Building the Kantorovich potential of three electrons on 10 sites of a Lieb lattice

A finite lattice model has three electrons, at most one per site. The sites are A (1,0), B (3,0), C (1,1), D (3,1), E (0,2), F (1,2), G (2,2), H (3,2), J (4,2), K (3,3):

    A   B
    C   D
  E F G H J
        K

The softened Coulomb pair energy 200/√(r² + 1) is rounded to w = 141, 115, 89, 82, 67, 63, 60, 53, 49 at squared distances r² = 1, 2, 4, 5, 8, 9, 10, 13, 16. The mean occupations are ρ = A 0.2, B 0.2, C 0.2, D 0.3, E 0.1, F 0.2, G 0.2, H 0.4, J 0.9, K 0.3. A plan is a mixture of configurations (lists of occupied sites) with these means, and V is the least mean repulsion of any plan. No quantum state with these occupations has less.

The pair energies are
   B   C   D   E   F   G   H   J   K
A 89 141  82  82  89  82  67  53  53
B     82 141  53  67  82  89  82  63
C         89 115 141 115  82  60  67
D             60  82 115 141 115  89
E                141  89  63  49  60
F                    141  89  63  82
G                        141  89 115
H                            141 141
J                                115

Given any potential u on the sites, call a configuration's repulsion minus its sum of u its net energy. If c is the lowest of the 120 net energies, averaging gives V ≥ c + Σ u_i ρ_i. Start from the Hartree potential Σ_{j≠i} w_ij ρ_j, rounded: u = A 203, B 240, C 241, D 294, E 201, F 243, G 298, H 311, J 200, K 269. The lowest is CDK, with c = 245 − 241 − 294 − 269 = −559, so V ≥ −559 + 738.4 = 179.4.

If every lowest configuration has at most k electrons in a set S, but ρ(S) > k, raising u on S by δ gains δ(ρ(S) − k), until a fuller configuration ties. Each step scans many sets for an S with a large gain. It lists the configurations that are lowest, then one that ties with them soonest and its present net energy.
1. S = J has ρ = 0.9 but gets none from CDK. BGJ has 1 there, at 253 − 240 − 298 − 200 = −485, so δ = 74. Now u = (203, 240, 241, 294, 201, 243, 298, 311, 274, 269), c = −559, V ≥ 246.
2. S = HJK has ρ = 1.6 but gets 1 from BGJ, CDK. CHJ has 2 there, at 283 − 241 − 311 − 274 = −543, so δ = 16. Now u = (203, 240, 241, 294, 201, 243, 298, 327, 290, 285), c = −575, V ≥ 255.6.
3. S = ABDHJK has ρ = 2.3 but gets 2 from BGJ, CDK, CHJ. AHJ has 3 there, at 261 − 203 − 327 − 290 = −559, so δ = 16. Now u = (219, 256, 241, 310, 201, 243, 298, 343, 306, 301), c = −607, V ≥ 260.4.
4. S = DEFJ has ρ = 1.5 but gets at most 1 from AHJ, BGJ, BHK, CDK, CHJ. DEK has 2 there, at 209 − 310 − 201 − 301 = −603, so δ = 4. Now u = (219, 256, 241, 314, 205, 247, 298, 343, 310, 301), c = −611, V ≥ 262.4.
5. S = DGHJK has ρ = 2.1 but gets 2 from AHJ, BGJ, CDK, CHJ, DEK, DFJ. DJK has 3 there, at 319 − 314 − 310 − 301 = −606, so δ = 5. Now u = (219, 256, 241, 319, 205, 247, 303, 348, 315, 306), c = −621, V ≥ 262.9.
6. S = BEFHJK has ρ = 2.1 but gets at most 2 from AHJ, BGJ, CDK, CHJ, DEK, DFJ, DJK. BHK has 3 there, at 293 − 256 − 348 − 306 = −617, so δ = 4. Now u = (219, 260, 241, 319, 209, 251, 303, 352, 319, 310), c = −629, V ≥ 263.3.
7. S = ACFGK has ρ = 1.1 but gets 1 from AHJ, BGJ, BHK, BJK, CHJ, DEK, DFJ, DJK, FHJ. CJK has 2 there, at 242 − 241 − 319 − 310 = −628, so δ = 1. Now u = (220, 260, 242, 319, 209, 252, 304, 352, 319, 311), c = −630, V ≥ 263.4.

The lowest configurations can now be mixed into ρ, and such a plan attains the bound:
probability | configuration | repulsion | sum of u
0.2 | AHJ | 67 + 53 + 141 = 261 | 891
0.2 | BGJ | 82 + 82 + 89 = 253 | 883
0.1 | CHJ | 82 + 60 + 141 = 283 | 913
0.1 | CJK | 60 + 67 + 115 = 242 | 872
0.1 | DEK | 60 + 89 + 60 = 209 | 839
0.1 | DFJ | 82 + 115 + 63 = 260 | 890
0.1 | DJK | 115 + 89 + 115 = 319 | 949
0.1 | FHJ | 89 + 63 + 141 = 293 | 923
Hence V = 0.2·261 + 0.2·253 + 0.1·283 + 0.1·242 + 0.1·209 + 0.1·260 + 0.1·319 + 0.1·293 = 263.4, which is 105.84 below the mean field, Σ_{i<j} w_ij ρ_i ρ_j = 369.24. Relative to that 105.84, the gap was 79% initially, 7.4% after step 2, 0.94% after step 4 and 0.094% after step 6.

Other starting points would have given:
trial potential | u, rounded | lowest | V ≥ | gap
zero | 0, 0, 0, 0, 0, 0, 0, 0, 0, 0 | BEK | 176 | 83%
the Fermi–Amaldi potential, 2/3 of Σ_{j≠i} w_ij ρ_j | 136, 160, 161, 196, 134, 162, 199, 208, 133, 179 | DEK | 192.4 | 67%
the potential of ρ less the one unit of charge nearest the site (its own first) | 123, 153, 141, 198, 110, 146, 191, 227, 186, 178 | BEH | 247.8 | 15%